The best order of 7 unequal parallel dipoles in a quartic well

7 classical particles move on the x axis: 2 of kind A (moment q = 2, trap energy 0.5x⁴), 3 of kind B (moment q = 3, trap energy 0.75x⁴), 1 of kind C (moment q = 4, trap energy x⁴) and 1 of kind D (moment q = 9, trap energy 2.25x⁴). A pair at distance r adds qq′/r³. Find the order in the ground state, and enclose its energy E₀.

Bounds, including the cost of other orders, are rounded outwards (lower ones down, upper ones up), and the closest rival's energy down and its slack up. Percentages come from the printed bounds.

In a fixed order each pair energy is convex in x′ − x, so it lies above its tangent at trial positions, a constant force 3qq′/r⁴. The particles then decouple. With G the net force on one from the others, minimizing qx⁴/4 − Gx gives E ≥ E_trial − Σ [qx⁴/4 − Gx + ¾(G⁴/q)^(1/3)] for that whole order. Take ABCBDBA at −2.79, −1.971, −1.086, −0.201, 0.875, 1.956, 2.782. For each later particle, a row gives the distance, the pair energy and the force on that particle.
A₁ | 0.819, 10.92193, 40.007 | 1.704, 1.61689, 2.847 | 2.589, 0.34574, 0.401 | 3.665, 0.36564, 0.299 | 4.746, 0.05613, 0.035 | 5.572, 0.02312, 0.012
B₂ | 0.885, 17.31217, 58.685 | 1.77, 1.62302, 2.751 | 2.846, 1.17128, 1.235 | 3.927, 0.14861, 0.114 | 4.753, 0.05588, 0.035
C₃ | 0.885, 17.31217, 58.685 | 1.961, 4.77386, 7.303 | 3.042, 0.42629, 0.42 | 3.868, 0.13824, 0.107
B₄ | 1.076, 21.6734, 60.428 | 2.157, 0.89679, 1.247 | 2.983, 0.22604, 0.227
D₅ | 1.081, 21.37404, 59.317 | 1.907, 2.5955, 4.083
B₆ | 0.826, 10.6466, 38.668
particle | G | qx³ | slack
A₁ | −43.601 | −43.435 | 0.000294
B₂ | −22.813 | −22.971 | 0.000358
C₃ | −4.983 | −5.123 | 0.000700
B₄ | −0.065 | −0.024 | 0.00175
D₅ | 5.865 | 6.029 | 0.000657
B₆ | 22.465 | 22.451 | 3.01×10⁻⁶
A₇ | 43.132 | 43.063 | 5.17×10⁻⁵
The rows' pair energies sum to 13.32945 + 20.31096 + 22.65056 + 22.79623 + 23.96954 + 10.6466, and the trap adds 85.25466. The minimum for ABCBDBA is therefore in [198.9541, 198.9581].

trial for ABCBDBA | lower | upper | gap/E₀
equal spacing 0.9 from −2.8, matched to the equilibrium | −9 | 213 | 112%
equilibrium rounded to 0.1 | 194.7 | 199.4 | 2.4%
equilibrium rounded to 0.01 | 196.7 | 199.0 | 1.2%
equilibrium rounded to 0.001 | 198.9541 | 198.9581 | 0.0020%

The closest rival, ABBCDBA, taken at −2.795, −1.978, −1.151, −0.27, 0.874, 1.956, 2.782, has the unbalanced forces −0.131, 0.293, −0.18, −0.14, 0.213, −0.116, 0.079, so it can't go below its energy less its slack, 199.704 − 0.013 = 199.691. Certifying all 210 orders (up to reflection) at their equilibria, in interval arithmetic, took 0.5 s. The table has the lowest 14 and the highest two.
rank | order | spacings | E, at least
1 | ABCBDBA | 0.82, 0.89, 0.88, 1.08, 1.08, 0.83 | 198.9578
2 | ABBCDBA | 0.82, 0.83, 0.88, 1.14, 1.08, 0.83 | 199.704
3 | ABDBBCA | 0.82, 1.08, 1.07, 0.82, 0.88, 0.88 | 199.815
4 | ABBDCBA | 0.82, 0.83, 1.07, 1.14, 0.89, 0.82 | 200.09
5 | ABBDBCA | 0.82, 0.83, 1.07, 1.07, 0.89, 0.88 | 200.34
6 | ABBBDCA | 0.82, 0.82, 0.82, 1.07, 1.14, 0.89 | 200.64
7 | AADBCBB | 0.75, 1.00, 1.07, 0.88, 0.88, 0.86 | 201.81
8 | ABCBDAB | 0.82, 0.88, 0.88, 1.07, 0.99, 0.79 | 202.10
9 | AADBBCB | 0.75, 1.00, 1.06, 0.82, 0.87, 0.92 | 202.34
10 | ABCBBDA | 0.81, 0.87, 0.86, 0.82, 1.06, 1.09 | 202.47
11 | AACBDBB | 0.74, 0.81, 0.88, 1.07, 1.07, 0.87 | 202.51
12 | ABDACBB | 0.82, 1.08, 0.98, 0.81, 0.87, 0.86 | 202.54
13 | AADCBBB | 0.75, 1.00, 1.14, 0.88, 0.82, 0.86 | 202.60
14 | ABBCBDA | 0.81, 0.82, 0.86, 0.87, 1.06, 1.10 | 202.60
209 | CBBAABD | 0.87, 0.78, 0.70, 0.64, 0.71, 1.02 | 230.97
210 | CBAABBD | 0.86, 0.71, 0.64, 0.70, 0.78, 1.02 | 231.15
The first equilibrium's energy is at most 198.9579. So 198.9578 ≤ E₀ ≤ 198.9579, and the ground state is ABCBDBA. Any inequivalent order costs at least 0.74 more, about 0.37% of E₀.